Sharing the kinetic energy among the terms of the potential 4 ln r + √r

In the continuum in three dimensions, H = −∇² + V(r) (ħ = 1, mass ½), with V(r) = 4 ln r + √r. Bound the lowest level E for ℓ = 0, ℓ = 4 and ℓ = 6 by splitting H into two one-term problems. Errors, in brackets, are relative to the kinetic energy.

Bounds are rounded outwards (lower ones down, upper ones up), and the scaled levels ε are rounded down. Errors come from the printed numbers.

Give each term a share x of T = −∇². The lowest level of a sum is at least the sum of the lowest levels, which by scaling are 4[ε − ½ ln(4/x)] for 4 ln r and x^(1/5) ε for √r. Each ε is the level for coefficients of unit size. It depends on λ, where the centrifugal term is (λ² − ¼)/r². Validated node counts bound ε from below. The best shares make ⟨T⟩ equal in the pieces' own ground states. Next, λ²/r² can have its own shares y, so that a piece's kinetic part is proportional to x(−d²/dr² − 1/(4r²)) + yλ²/r², and its own λ is λ√(y/x). The best y make the pieces agree on ⟨1/r²⟩ too. Moments are uncertified, as is a piece's slack, which is its energy in the true state minus its lowest level. Errors are measured from the middle of the true level's interval.

For ℓ = 0, λ = 0.5, and the true level has 2.352280 < E < 2.352281, ⟨T⟩ ≈ 2.23 and ⟨1/r²⟩ ≈ 3.61. With ε = 1.04433 and 1.83339, equal shares give 0.018 + 1.596, or E ≥ 1.61 (33%), and ⟨T⟩ ≈ 4.00 and 0.638. Shares 0.895 and 0.105 give 1.18287 + 1.16813, or E ≥ 2.3510 (0.057%), with ⟨T⟩ ≈ 2.23 and 2.23, and ⟨1/r²⟩ ≈ 3.63 and 3.39. With both kinds of share:
term | x | y | own λ | ε | level | ⟨1/r²⟩ | share of slack
4 ln r | 0.89 | 0.9068 | 0.50470 | 1.04814 | 1.186904 | 3.61 | 14%
√r | 0.11 | 0.0932 | 0.46024 | 1.81101 | 1.164661 | 3.61 | 86%
This sums to E ≥ 2.35156 (0.032%), so y removes 44% of the error. The radial function exp(−½(r/b)²) has ⟨H⟩ ≈ 1.5/b² + 0.0729799 + 4 ln b + 1.03705√b. At b = 0.819 that is 2.2363 − 0.7257 + 0.9385, so E ≤ 2.450 (4.4%). The radial function exp(−½(r/b)^1.4) has ⟨H⟩ ≈ 0.716131/b² + 1.460056 + 4 ln b + 1.243453√b. At b = 0.566 that is 2.23542 − 0.81659 + 0.93549, so E ≤ 2.3544 (0.095%).

For ℓ = 4, λ = 4.5, and the true level has 9.0996169 < E < 9.0996170, ⟨T⟩ ≈ 2.46 and ⟨1/r²⟩ ≈ 0.105. With ε = 2.49711 and 3.21233, equal shares give 5.830 + 2.796, or E ≥ 8.62 (19%), and ⟨T⟩ ≈ 4.00 and 1.12. Shares 0.813 and 0.187 give 6.801803 + 2.297145, or E ≥ 9.09894 (0.028%), with ⟨T⟩ ≈ 2.46 and 2.46, and ⟨1/r²⟩ ≈ 0.105 and 0.103. With both kinds of share:
term | x | y | own λ | ε | level | ⟨1/r²⟩
4 ln r | 0.78 | 0.818 | 4.6083 | 2.51768 | 6.8012086 | 0.105
√r | 0.22 | 0.182 | 4.0930 | 3.11121 | 2.2983378 | 0.104
This sums to E ≥ 9.099546 (0.0029%), so y removes 90% of the error. The radial function r⁴ exp(−½(r/b)^1.5) has ⟨H⟩ ≈ 2.0915302/b² + 5.127204 + 4 ln b + 1.913412√b. At b = 0.922 that is 2.460381 + 4.802364 + 1.837274, so E ≤ 9.10002 (0.016%).

For ℓ = 6, λ = 6.5, and the true level has 10.7166770 < E < 10.7166771, ⟨T⟩ ≈ 2.54 and ⟨1/r²⟩ ≈ 0.0540. With ε = 2.82191 and 3.65155, equal shares give 7.129 + 3.179, or E ≥ 10.30 (16%), and ⟨T⟩ ≈ 4.00 and 1.27. Shares 0.789 and 0.211 give 8.041073 + 2.675061, or E ≥ 10.71613 (0.022%), with ⟨T⟩ ≈ 2.53 and 2.54, and ⟨1/r²⟩ ≈ 0.0541 and 0.0535. With both kinds of share:
term | x | y | own λ | ε | level | ⟨1/r²⟩
4 ln r | 0.75 | 0.793 | 6.6837 | 2.84707 | 8.0403271 | 0.0540
√r | 0.25 | 0.207 | 5.9146 | 3.5314 | 2.6763007 | 0.0539
This sums to E ≥ 10.716627 (0.0020%), so y removes 91% of the error. The radial function r⁶ exp(−½(r/b)^1.5) has ⟨H⟩ ≈ 2.582214/b² + 6.004674 + 4 ln b + 2.1305065√b. At b = 1.01 that is 2.531334 + 6.044475 + 2.141133, so E ≤ 10.71695 (0.011%).